Exactly solvable pieces for the mixed-spin (2, 3/2) Heisenberg model on a bond-depleted simple cubic lattice, J = (1/2, −1, −2/3, 1)

Spins 2 (A sites) and 3/2 (B sites) sit on an infinite simple cubic lattice with 2/9 of its bonds removed. Its 3D cell has three sites (A1, A2, B), and A1(1,0,0) is A1 shifted by (1,0,0) cells. Each cell's seven bonds form four symmetry classes:
class 1, J₁ = 1/2: A1–A1(1,0,0), A2–A2(1,0,0) (making chains)
class 2, J₂ = −1: A1–B(0,1,0), A2–B (making three-site paths)
class 3, J₃ = −2/3: A1–A2(0,0,1) (making dimers)
class 4, J₄ = 1: A1–B, A2–B(0,1,0) (making three-site paths)
H = Σ J Sᵢ·Sⱼ counts each bond once, with ħ = 1. Bound the ground-state energy per site, e.

Decimal bounds are rounded outwards (lower ones down, upper ones up). Gaps and percentages come from the printed numbers.

Let cₖ be the mean of ⟨S·S⟩ over class k. The classes have 2/3, 2/3, 1/3 and 2/3 bonds per site, so e = (1/3)c₁ − (2/3)c₂ − (2/9)c₃ + (2/3)c₄. An operator inequality on a small piece, averaged over its symmetry copies, constrains c₁, c₂, c₃ and c₄ in any state. Minimizing e under such constraints gives a lower bound. A piece's sites are numbered as listed, and a sum of spins shares its letter with its quantum number.

Single bonds allow −6 ≤ c₁, c₃ ≤ 4 for spins 2 and 2 and −9/2 ≤ c₂, c₄ ≤ 3 for spins 3/2 and 2, so e ≥ −71/9, with the optimum c = (−6, 3, 4, −9/2).

Stars.
(a) On the two-arm star {B, A1, A2(0,−1,0)}, K = S₂+S₃ and T = S₁+K give S₁·K = (1/2)T(T+1) − (1/2)K(K+1) − 15/8, with minimum −15/2 at (K, T) = (4, 5/2) (next −6 at (3, 3/2), then −9/2 at (2, 1/2)). Its two bonds of class 4 give 2c₄ ≥ −15/2, which the last optimum's −9 violates.
(b) On the three-arm star {A1, B, A1(1,0,0), A1(−1,0,0)}, K = S₂+S₃+S₄ and T = S₁+K give S₁·K = (1/2)T(T+1) − (1/2)K(K+1) − 3, with minimum −13 at (K, T) = (11/2, 7/2) (next −11 at (9/2, 5/2), then −9 at (7/2, 3/2)). Its bonds 1–3, 1–4 (class 1) and 1–2 (class 4) give 2c₁ + c₄ ≥ −13, which the last optimum's −33/2 violates.
By c₂ ≤ 3, c₃ ≤ 4, (a) and (b), e = (2/3)(−c₂) + (2/9)(−c₃) + (1/4)(2c₄) + (1/6)(2c₁ + c₄) ≥ −2 − 8/9 − 15/8 − 13/6 = −499/72, now at c = (−37/8, 3, 4, −15/4).

Complete multipartite pieces gain nothing, as c = (−37/8, 3, 4, −15/4) still satisfies both inequalities kept for these pieces: 2c₂ + 2c₄ ≥ −15, from equal weights on the square {B, B(0,1,0), A1, A2} (opposite corners first); and 2c₁ + 2c₃ ≥ −20, from equal weights on the square {A1, A2(1,0,1), A1(1,0,0), A2(0,0,1)} (opposite corners first).

Trial states give upper bounds.
Put A2 and B down and A1 up, reversing with each step along the first, second or third axis. Then 2 of 2, 0 of 2, 0 of 1 and 2 of 2 bonds are antiparallel, so c = (−4, 3, 4, −3) and e ≤ −56/9 < −6.2222.
On each antiparallel bond, with i up and j down, now apply exp(−2iθ SˣᵢSʸⱼ), and write s = sin θ, u = cos θ. These gates commute, and a partner of spin S shortens a site's mean spin by u^(2S). Summing 2S over a site's partners gives m = 11 (A1, A2) and 8 (B). With g = uᵐ⁻¹, a gated bond's ⟨S·S⟩ is multiplied by gᵢgⱼ + s(gᵢ + gⱼ), and any other's by u^(2S) for each partner that its ends don't share:
  c₁ = −4u²⁰ − 8su¹⁰
  c₂ = 3u¹⁹
  c₃ = 4u²²
  c₄ = −3u¹⁷ − 3su⁷ − 3su¹⁰
At s = 0.06, c ≈ (−4.32973, 2.89896, 3.84442, −3.26396) and e ≤ −6.4061.

Each row keeps the pieces above it, except in the last column. Gaps run from the exact fractions above to the −6.4061 of the gated state, relative to its magnitude.
pieces added | inequalities kept for these pieces (the strongest for each left side) | e ≥ | gap | e ≥ from these and single bonds
single bonds | 8 | −7.8889 | 23% | −7.8889
stars | 23 | −6.9306 | 8.2% | −6.9306
complete multipartite pieces | 2 | −6.9306 | 8.2% | −7.8889
Of the inequalities kept in all rows together, 21 aren't printed above, as no bound in the table needs them.

So −6.9306 ≤ e ≤ −6.4061. The gated state leaves slack 0.1010 in c₂ ≤ 3, 0.1556 in c₃ ≤ 4, 0.9721 in (a) and 1.0766 in (b). Multiplied by 2/3, 2/9, 1/4 and 1/6, that is 13%, 7%, 46% and 34% of the gap of 0.5245. With e ≤ −6.4061, single bonds and the lettered inequalities force −5.150 ≤ c₁ ≤ −3.051; c₂ ≥ 2.213; c₃ ≥ 1.639; −3.750 ≤ c₄ ≤ −2.701.